The anatomy of a DQG certificate for HBSe, (10e, 9o)

The model geometry is linear, with these bond lengths in Å: B–Se 1.73; B–H 1.19. H is the Coulomb Hamiltonian of 10 electrons in the 9 natural orbitals of a ¹A₁ CASSCF/cc-pVDZ solution, with 15 inner orbitals (8 a₁, 1 a₂, 3 b₁, 3 b₂) kept full. This finite model is defined by its integrals in double precision, and its lower bounds say nothing about the continuum.

Orbitals (C2v labels; main atomic weights):
1 (a₁): mainly s (σ); Se 4s 82%, B 2p 10%
2 (a₁): σ(B–H); H 1s 47%, B 2p 30%
3 (a₁): σ(B–Se); Se 4p 64%, B 2s 18%
4 (b₁), 5 (b₂): π(B–Se); Se 4p 73%, B 2p 26%
6 (b₁), 7 (b₂): π*(B–Se); B 2p 66%, Se 4p 26%
8 (a₁): σ*(B–Se, B–H); B 2s 43%, Se 4p 28%
9 (a₁): σ*(B–H); H 1s 43%, B 2p 35%

The determinant Φ with occupations |222220000⟩ lies at −2425.0833 hartree. E is H's lowest singlet eigenvalue, in millihartree (mEh) from there, and −E will be called the correlation energy. Which spin and symmetry blocks of the D, Q and G conditions carry the lower bound, and which squares hold its slack?

Energy bounds are rounded outwards (lower ones down, upper ones up). The gaps and percentages that follow come from the printed numbers, except the channels' shares in Φ and Ψ, which are rounded to add up to 100%.

⟨H⟩ is linear in the one- and two-electron density matrices (the moments), so its minimum under conditions that every state obeys is a lower bound, here certified in interval arithmetic. The minimizing moments are called the optimum. With annihilators a, occupations n = a†a and their total N, ⟨B†B⟩ ≥ 0 for any linear combination B of monomials aa (D), a†a† (Q) or a†a (G). For aaa (T1) or a†aa (T2), the three-electron terms cancel in ⟨B†B + BB†⟩ ≥ 0. T2′ is ⟨B†B + CC†⟩ ≥ 0, where C is of type a†aa and B adds single annihilators to it. The moments are spin-invariant, and obey the sum rules ⟨X(N − 10)⟩ = ⟨XS_z⟩ = 0 for X = 1 or a†a. So the 10 electrons form 15 singlet and 30 triplet pairs, and the 8 holes 10 and 18. The singlet operators are P(p,q) = (a_p↑a_q↓ + a_q↑a_p↓)/√2, P(p,p) = a_p↑a_p↓ and C(p,q) = (a†_p↑a_q↑ + a†_p↓a_q↓)/√2, and the triplets are represented by R(p,q) = a_p↑a_q↑ and M(p,q) = a†_p↑a_q↓. Each condition thus splits into a singlet and a triplet channel, which are matrices with a row for each operator.

Full CI (1,436 ¹A₁ functions) gives a state Ψ with the leading weights |222220000⟩ 0.925, |222111100⟩ 0.014, |222022000⟩ 0.010, |222200200⟩ 0.010, |221121010⟩ 0.0071, |221210110⟩ 0.0071 and occupations 1.997, 1.979, 1.966, 1.951, 1.951, 0.054, 0.054, 0.031, 0.017. Ψ proves E ≤ −93.621 and is numerically exact, so a lower bound's gap to that is its own slack. DQG gives E ≥ −107.77 in 0.5 s, a gap of 14.149 mEh, or 15% of the correlation energy.

The multipliers found write H − L = Σ w B†B, with L the bound and w ≥ 0 in mEh, up to the sum rules and the spin average. So in Φ the squares add up to −L = 107.77 mEh. These are the largest, with the leading terms of each normalized B (all such details are uncertified).
block | terms of B that annihilate Φ | its other terms | w | ⟨B†B⟩ in Φ | product
G singlet A₁ | 0.46 C(3,8) + 0.34 C(4,6) − 0.34 C(5,7) + … | −0.39 C(2,2) + 0.13 C(6,4) − 0.13 C(7,5) + 0.12 C(1,1) + 0.11 C(4,4) + … | 1155 | 0.043 | 49.7
G singlet A₁ | 0.43 C(2,9) + 0.35 C(8,9) − 0.32 C(3,9) + … | 0.43 C(2,2) − 0.19 C(3,3) − 0.13 C(1,1) + … | 697 | 0.014 | 9.76
G triplet A₁ | 0.82 M(2,9) + 0.42 M(2,8) − 0.21 M(2,2) + … | −0.08 M(9,2) − 0.05 M(8,2) − 0.03 M(6,4) + 0.03 M(7,5) + … | 669 | 0.012 | 8.03
Q singlet A₁ | 0.67 P†(1,1) + 0.48 P†(3,3) − 0.44 P†(1,3) + … | 0.07 P†(6,6) + 0.07 P†(7,7) + 0.05 P†(8,8) − 0.03 P†(8,9) + 0.01 P†(9,9) | 531 | 0.014 | 7.43
That is 70% of the sum.

In Ψ they add up to the gap, and the bound would be exact if every B annihilated Ψ. These are the largest there.
block | terms of B that annihilate Φ | its other terms | w | ⟨B†B⟩ in Ψ | product
G singlet A₁ | 0.46 C(3,8) + 0.34 C(4,6) − 0.34 C(5,7) + … | −0.39 C(2,2) + 0.13 C(6,4) − 0.13 C(7,5) + 0.12 C(1,1) + 0.11 C(4,4) + … | 1155 | 0.0011 | 1.27
G singlet B₁ | 0.61 C(3,6) + 0.41 C(4,8) − 0.36 C(1,4) + … | 0.04 C(6,2) + 0.03 C(6,3) + 0.02 C(8,4) + 0.02 C(9,4) + 0.01 C(6,1) | 312 | 0.0024 | 0.749
G singlet B₂ | 0.61 C(3,7) − 0.41 C(5,8) + 0.36 C(1,5) + … | 0.04 C(7,2) + 0.03 C(7,3) − 0.02 C(8,5) − 0.02 C(9,5) + 0.01 C(7,1) | 312 | 0.0024 | 0.749
G triplet A₁ | 0.49 M(2,2) − 0.38 M(9,9) + 0.32 M(2,3) + … | −0.04 M(6,4) + 0.04 M(7,5) − 0.01 M(8,3) + … | 278 | 0.0025 | 0.695
That is 24% of the sum.

Each channel's share of those two sums, over all its squares before rounding, and the bound without it:
channel | rows | in Φ | in Ψ | E ≥ without it | factor on the gap
D singlet | 45 | 6% | 5% | −111.04 | ×1.23
D triplet | 36 | < 1% | 3% | −107.99 | ×1.02
Q singlet | 45 | 12% | 15% | −120.3 | ×1.89
Q triplet | 36 | < 1% | 5% | −108.97 | ×1.08
G singlet | 81 | 67% | 49% | −539 | ×31.5
G triplet | 81 | 15% | 23% | −115.4 | ×1.54

Without the G singlet, the optimum violates G, for example on orbitals 4, 5 [π(B–Se)] and 6, 7 [π*(B–Se)]. Take B₁ = a†₇↑a₅↑, B₂ = a†₇↓a₅↓ and B₃ = a†₄↑a₆↑.
rounded mean of | Ψ | optimum
B₁†B₁ = n₅↑(1−n₇↑) = n₅↑ − n₅↑n₇↑ | 0.971 | 0.842
B₂†B₂ = n₅↓(1−n₇↓) = n₅↓ − n₅↓n₇↓ | 0.971 | 0.842
B₃†B₃ = (1−n₄↑)n₆↑ = n₆↑ − n₄↑n₆↑ | 0.023 | 0.133
B₁†B₂ = a†₅↑a₇↑a†₇↓a₅↓ = −a†₅↑a†₇↓a₇↑a₅↓ | 0.010 | 0.009
B₁†B₃ = a†₅↑a₇↑a†₄↑a₆↑ = a†₄↑a†₅↑a₇↑a₆↑ | 0.046 | 0.334
B₂†B₃ = a†₅↓a₇↓a†₄↑a₆↑ = a†₄↑a†₅↓a₇↓a₆↑ | 0.069 | 0.330
For B = B₁ + B₂ − 2B₃, the last column gives ⟨B†B⟩ = 0.842 + 0.842 + 4×0.133 + 2×0.009 − 4×0.334 − 4×0.330 = −0.422, against 1.594 in Ψ.

Without the Q singlet, the optimum violates Q, for example on orbitals 4 [π(B–Se)] and 6 [π*(B–Se)]. Take B₁ = a†₆↑a†₆↓ and B₂ = a†₄↑a†₄↓.
rounded mean of | Ψ | optimum
B₁†B₁ = (1−n₆↑)(1−n₆↓) = 1 − n₆↑ − n₆↓ + n₆↑n₆↓ | 0.960 | 0.954
B₂†B₂ = (1−n₄↑)(1−n₄↓) = 1 − n₄↑ − n₄↓ + n₄↑n₄↓ | 0.012 | 0.010
B₁†B₂ = a₆↓a₆↑a†₄↑a†₄↓ = a†₄↑a†₄↓a₆↓a₆↑ | −0.102 | −0.125
In the last column the cross term's size exceeds the Cauchy–Schwarz limit √(0.954×0.010) = 0.098. For B = B₁ + 6B₂, ⟨B†B⟩ = 0.954 + 36×0.010 − 12×0.125 = −0.186, against 0.168 in Ψ.

Without the G triplet, the optimum violates G, for example on orbital 2 [σ(B–H)]. For B = a†₂↑a₂↓, B†B = (1−n₂↑)n₂↓ = n₂↓ − n₂↑n₂↓ has the mean 0.0018 in Ψ, but −0.0019 in that optimum.

Without the D singlet, the optimum violates D, for example on orbitals 4 [π(B–Se)] and 6, 7 [π*(B–Se)]. Take B₁ = a₄↓a₄↑, B₂ = a₆↓a₆↑ and B₃ = a₇↓a₇↑.
rounded mean of | Ψ | optimum
B₁†B₁ = n₄↑n₄↓ | 0.9629 | 0.9590
B₂†B₂ = n₆↑n₆↓ | 0.0146 | 0.0157
B₃†B₃ = n₇↑n₇↓ | 0.0146 | 0.0157
B₁†B₂ = a†₄↑a†₄↓a₆↓a₆↑ | −0.1024 | −0.1173
B₁†B₃ = a†₄↑a†₄↓a₇↓a₇↑ | −0.0090 | −0.0041
B₂†B₃ = a†₆↑a†₆↓a₇↓a₇↑ | 0.0046 | −0.0100
For B = B₁ + 6B₂ + 3B₃, the last column gives ⟨B†B⟩ = 0.9590 + 36×0.0157 + 9×0.0157 − 12×0.1173 − 6×0.0041 − 36×0.0100 = −0.1267, against 0.5027 in Ψ.

Without the Q triplet, the optimum violates Q, for example on orbitals 4, 5 [π(B–Se)] and 6, 7 [π*(B–Se)]. Take B₁ = a†₄↑a†₆↑ and B₂ = a†₅↑a†₇↑.
rounded mean of | Ψ | optimum
B₁†B₁ = (1−n₄↑)(1−n₆↑) = 1 − n₄↑ − n₆↑ + n₄↑n₆↑ | 0.0016 | −0.0004
B₂†B₂ = (1−n₅↑)(1−n₇↑) = 1 − n₅↑ − n₇↑ + n₅↑n₇↑ | 0.0016 | −0.0004
B₁†B₂ = a₆↑a₄↑a†₅↑a†₇↑ = a†₅↑a†₇↑a₆↑a₄↑ | 0.0004 | 0.0011
The last column's −0.0004 for B₁ is already impossible, and the cross term makes it worse. For B = B₁ − B₂, ⟨B†B⟩ = −0.0004 − 0.0004 − 2×0.0011 = −0.0030, against 0.0024 in Ψ.

Dropping a single symmetry block of G gives these lower bounds, and factors on the gap.
symmetry | rows | singlet | triplet
A₁ | 33 | −538 (×31.4) | −115.0 (×1.51)
A₂ | 8 | −109.41 (×1.12) | −108.06 (×1.02)
B₁ | 20 | −112.14 (×1.31) | −107.93 (×1.01)
B₂ | 20 | −112.14 (×1.31) | −107.93 (×1.01)

Adding three-index channels to DQG, one at a time:
added | rows | E ≥ | gap closed | seconds
T1 doublet | 240 | −99.36 | 59% | 1.4
T1 quartet | 84 | −105.70 | 15% | 0.8
T2′ doublet | 738 | −94.161 | 96% | 7.0
T2′ quartet | 324 | −99.18 | 61% | 1.2
all four | 1386 | −94.161 | 96% | 7.2